Effective mass along ∇z from the ground state's density, in a body-centred tetragonal lattice with space group I4̄2m

In the infinite continuum, H = −∇² + (∇²√ρ)/√ρ has ground state √ρ, where

ρ = 1 − 0.4 C₁ − 0.4 C₂
C₁ = cos x cos z + cos y cos z
C₂ = sin 2x sin y sin z + sin x sin 2y sin z

The coordinates are the phases of the reciprocal basis vectors, in which ∇² = ∂x² + ∂y² + 1.5∂z². For small k along ∇z the lowest band is φ|k|². Bound φ = m/m*, which is also a mean-field condensate's superfluid fraction at this density.

Bounds are rounded outwards (lower ones down, upper ones up). Percentages come from the printed numbers.

For periodic u, the state √ρ exp(iκ(z + u)) has energy κ²J, where J = ⟨ρ|∇(z + u)|²⟩ is a mean over the cell. The best u is exact to order κ², so φ = min J/1.5. Subdividing the cell proves 0.19 ≤ ρ ≤ 1.81, so φ ≥ 0.19. By Cauchy–Schwarz, any conserved current also gives a lower bound. A uniform one gives φ ≥ 1/⟨1/ρ⟩ ≥ 0.83, and straight streamlines (Leggett) the mean of each line's harmonic mean, φ ≥ 0.85. At fixed z, ρ averages to 1, so no u(z) improves on φ ≤ 1.

Any u has a residual r = ∇·ρ∇(z + u), and correcting it would lower J by exactly ⟨r (−∇·ρ∇)⁻¹ r⟩. Replacing ρ there by its extremes puts the minimum between J − R/0.19 and J − R/1.81, where R = ⟨r (−∇²)⁻¹ r⟩. These 15 waves are needed, with −∇²f = tf:

wave | t | mean square
f₁ = cos x sin z + cos y sin z | 2.5 | 1/2
f₂ = sin 2x sin y cos z + sin x sin 2y cos z | 6.5 | 1/4
f₃ = sin x sin y | 2 | 1/4
f₄ = sin 2z | 6 | 1/2
f₅ = sin 2x sin 2y | 8 | 1/4
f₆ = sin x sin y cos 2z | 8 | 1/8
f₇ = cos x cos y sin 2z | 8 | 1/8
f₈ = sin 3x sin y + sin x sin 3y | 10 | 1/2
f₉ = cos 2x sin 2z + cos 2y sin 2z | 10 | 1/2
f₁₀ = sin 2x sin 2y cos 2z | 14 | 1/8
f₁₁ = sin 3x sin y cos 2z + sin x sin 3y cos 2z | 16 | 1/4
f₁₂ = cos 3x cos y sin 2z + cos x cos 3y sin 2z | 16 | 1/4
f₁₃ = cos 4x sin 2z + cos 4y sin 2z | 22 | 1/2
f₁₄ = cos 3x cos 3y sin 2z | 24 | 1/8
f₁₅ = cos 4x cos 2y sin 2z + cos 2x cos 4y sin 2z | 26 | 1/4

∇z·∇C₁ = −1.5 f₁ and ∇z·∇C₂ = 1.5 f₂. So u = 0 has r = 0.6 f₁ − 0.6 f₂ and R = 0.6²×(1/2)/2.5 + 0.6²×(1/4)/6.5 ≈ 0.08585, giving 0.698 ≤ φ ≤ 0.969, which gains nothing from below. Next vary u in f₁ and f₂.

−∇·(C₁∇f₁) = (3/2) f₄ + 4 f₇ + (5/4) f₉
−∇·(C₂∇f₁) = −(1/2) f₃ + f₅ − f₆ + (3/4) f₈ − (5/2) f₁₀ − (3/2) f₁₁
−∇·(C₁∇f₂) = (3/2) f₃ + 3 f₅ + 3 f₆ + (7/4) f₈ + (9/2) f₁₀ + (5/2) f₁₁
−∇·(C₂∇f₂) = (3/4) f₄ + f₇ − (5/8) f₉ − 2 f₁₂ − (11/8) f₁₃ + 3 f₁₄ + (13/8) f₁₅

With coefficients c₁ and c₂, J = 1.5 − 0.6 c₁ + 0.3 c₂ + 1.25 c₁² + 1.625 c₂². Near its minimum, u = 0.24 f₁ − 0.09 f₂ has J ≈ 1.4142 and
r = −0.015 f₂ − 0.102 f₃ + 0.117 f₄ − 0.012 f₅ − 0.204 f₆ + 0.348 f₇ + 0.009 f₈ + 0.1425 f₉ − 0.402 f₁₀ − 0.234 f₁₁ + 0.072 f₁₂ + 0.0495 f₁₃ − 0.108 f₁₄ − 0.0585 f₁₅.
Then R ≈ 0.00855 (its largest parts being 22% from f₇, 17% from f₁₀ and 15% from f₃), so 0.912 ≤ φ ≤ 0.940. The best u has the symmetry of ∇z·∇ρ, and all such waves up to a cutoff give:

symmetrized waves in u | J/1.5 ≤ | φ ≥ | φ ≤ | width/(1 − φ) | time
5 with t ≤ 6.5 | 0.942 | 0.917 | 0.939 | 34% | 5 ms
11 with t ≤ 10.5 | 0.939 | 0.925 | 0.938 | 20% | 1 ms
25 with t ≤ 22 | 0.9359 | 0.9331 | 0.9356 | 3.9% | 0.9 ms
60 with t ≤ 38.5 | 0.93523 | 0.93475 | 0.93518 | 0.66% | 6 ms
136 with t ≤ 66.5 | 0.935104 | 0.935054 | 0.935099 | 0.069% | 3 ms
301 with t ≤ 118.5 | 0.9350905 | 0.9350869 | 0.9350902 | 0.0051% | 15 ms
576 with t ≤ 184 | 0.93508950 | 0.93508924 | 0.93508948 | 0.00037% | 40 ms

So 1.06941637 ≤ m*/m ≤ 1.06941665. Second order in ρ − 1 gives 1 − 0.08585/1.5, which is provably too high, by about 12% of 1 − φ. Along ∇x, φ lies in [0.9657, 0.9658], so that direction is lighter.

Changing the modulation gives:

ρ | second order | certified φ
1 − 0.2 C₁ − 0.2 C₂ | 0.9857 | [0.9853, 0.9854]
1 − 0.4 C₂ | 0.9908 | [0.9905, 0.9906]
1 − 0.4 C₁ | 0.9520 | [0.9479, 0.9480]